One electron on the bare nuclei of C₂H₄Cl₂O (SMILES COC(Cl)Cl)

The 9 nuclei of C₂H₄Cl₂O are fixed by this idealized Z-matrix, in bohr and degrees:
C1
O2 C1 2.7
C3 O2 2.7 C1 112
Cl4 C3 3.35 O2 110 C1 85
Cl5 C3 3.35 O2 108 C1 −155
H6 C1 2.05 O2 111 C3 −60
H7 C1 2.05 O2 110 C3 65
H8 C1 2.05 O2 108 C3 180
H9 C3 2.05 O2 112 C1 −35
One nonrelativistic electron in ℝ³ has H = −½Δ − Σ Zᵢ/rᵢ in atomic units. We enclose the deepest levels of this ion, C₂H₄Cl₂O⁵⁷⁺.

Bounds are rounded outwards (lower ones down, upper ones up). Percentages come from the printed numbers.

Near a nucleus Z, the other 8 attract by Φ + U₁ + U₂ + …, where the multipole Uₗ has the angular mean square (Mₗrˡ)²/(2l+1), so M₁ is the field. Its 1s level should be near e = −Z²/2 − Φ. Distances are shown rounded, but all sums use them unrounded.
Cl4: Φ = 6/6.20 + 8/4.97 + 6/3.35 + 17/5.49 + 1/5.56 + 1/7.28 + 1/7.86 + 1/4.43 ≈ 8.138, so e ≈ −152.638. The fields, 0.56 from Cl5, 0.53 from C3, 0.32 from O2, 0.16 from C1 and 4 more, combine to M₁ = 1.49; M₂ = 0.275 and M₃ = 0.057.
Cl5: Φ = 6/7.31 + 8/4.91 + 6/3.35 + 17/5.49 + 1/8.21 + 1/7.65 + 1/8.69 + 1/4.46 ≈ 7.932, so e ≈ −152.432. The fields, 0.56 from Cl4, 0.53 from C3, 0.33 from O2, 0.11 from C1 and 4 more, combine to M₁ = 1.49; M₂ = 0.283 and M₃ = 0.059.

Cutting space into disjoint balls and their exterior, with Neumann conditions, lowers every level. For a nucleus alone in a ball of radius d, the slopes of hydrogen's regular s and p solutions at Zd give floors, in units of Z²: Cl (d = 0.9) has its first two levels above −0.501×289 and −0.126×289; O (d = 0.6) has no level under −0.509×64; C (d = 0.7) has no level under −0.522×36; H (d = 0.5) has no level under −3.056. In O2's ball the others attract by at most Σ Z/(distance − 0.6) ≈ 2×6/2.1 + 17/4.37 + 17/4.31 + 1/3.33 + 1/3.31 + 1/3.26 + 1/3.35, which rounds up to 14.8. The exterior's potential is harmonic, so it is lowest on some ball's surface. For each ball, here are that attraction, the floors under its first two levels, and the floor under the potential on its surface.
ball | others | first | second | surface
C1 | 13.8 | −32.6 | – | −22.4
O2 | 14.8 | −47.4 | – | −28.2
C3 | 19.9 | −38.7 | – | −28.5
Cl4 | 10.1 | −154.9 | −46.6 | −29.0
Cl5 | 9.8 | −154.6 | −46.3 | −28.7
H9 (the worst H) | 16.9 | −20.0 | – | −18.9
So at most 2 levels lie under ρ = −47.4, set by O2's first level, and the ground energy is at least −154.9, against −1682 for the united atom. The balls tried give no ρ a full hartree above the 1s levels of C and O, so those aren't enclosed.

With that count, Temple's lower bound lies about σ²/(−47.4 − e) under the energy of a trial function with variance σ². A plain 1s has σ² ≈ M₁²/Z² + 9M₂²/2Z⁴ + 45M₃²/Z⁶. The factor 1 + Σ Uₗ(1/(lZ²) + r/((l+1)Z)), over l ≤ L, cancels those multipoles and gains about 9M₁²/4Z⁴ + 15M₂²/2Z⁶ + 525M₃²/8Z⁸.
Cl4: σ² ≈ 1.49²/289 + 0.275²/18560 + 0.057²/536390 ≈ 0.0077, and with every remainder bounded it is at most 0.0077, costing 0.0077/105 = 7.3×10⁻⁵. Polarizing gains 6.0×10⁻⁵ + 2.3×10⁻⁸ + 3.1×10⁻¹¹, and leaves σ² ≤ 4.6×10⁻⁶, 3.3×10⁻⁸, 2.6×10⁻⁸ for L = 1, 2, 3.
Cl5: σ² ≈ 1.49²/289 + 0.283²/18560 + 0.059²/536390 ≈ 0.0077, and with every remainder bounded it is at most 0.0077, costing 0.0077/105 = 7.3×10⁻⁵. Polarizing gains 6.0×10⁻⁵ + 2.5×10⁻⁸ + 3.3×10⁻¹¹, and leaves σ² ≤ 4.8×10⁻⁶, 3.3×10⁻⁸, 2.6×10⁻⁸ for L = 1, 2, 3.

Lehmann's method treats the 2 functions together: if (H−λ)(H−ρ) is negative on the span of m of them, m levels lie between λ and ρ. Terms between sites are bounded by Cauchy–Schwarz. This and Ritz's upper bounds take 0.2 s of interval arithmetic. The table has each level's enclosure without polarization, its widths before rounding as L grows, and the best enclosure.
level | near | L=0 | widths at L=1, 2, 3 | best | width/Φ
1 | Cl4 | [−152.637625, −152.637550] | 4×10⁻⁸, 3×10⁻¹⁰, 2×10⁻¹⁰ | [−152.637610478, −152.637610477] | 1×10⁻⁸%
2 | Cl5 | [−152.431912, −152.431838] | 5×10⁻⁸, 3×10⁻¹⁰, 2×10⁻¹⁰ | [−152.431897974, −152.431897972] | 3×10⁻⁸%

The Cl levels spread over at least 0.205, from Cl4 up to Cl5. To more digits Cl4's e is in [−152.6375508, −152.6375507], so level 1 lies between 5.96×10⁻⁵ and 5.98×10⁻⁵ below it. The balls' −154.9 was 1.5% too low.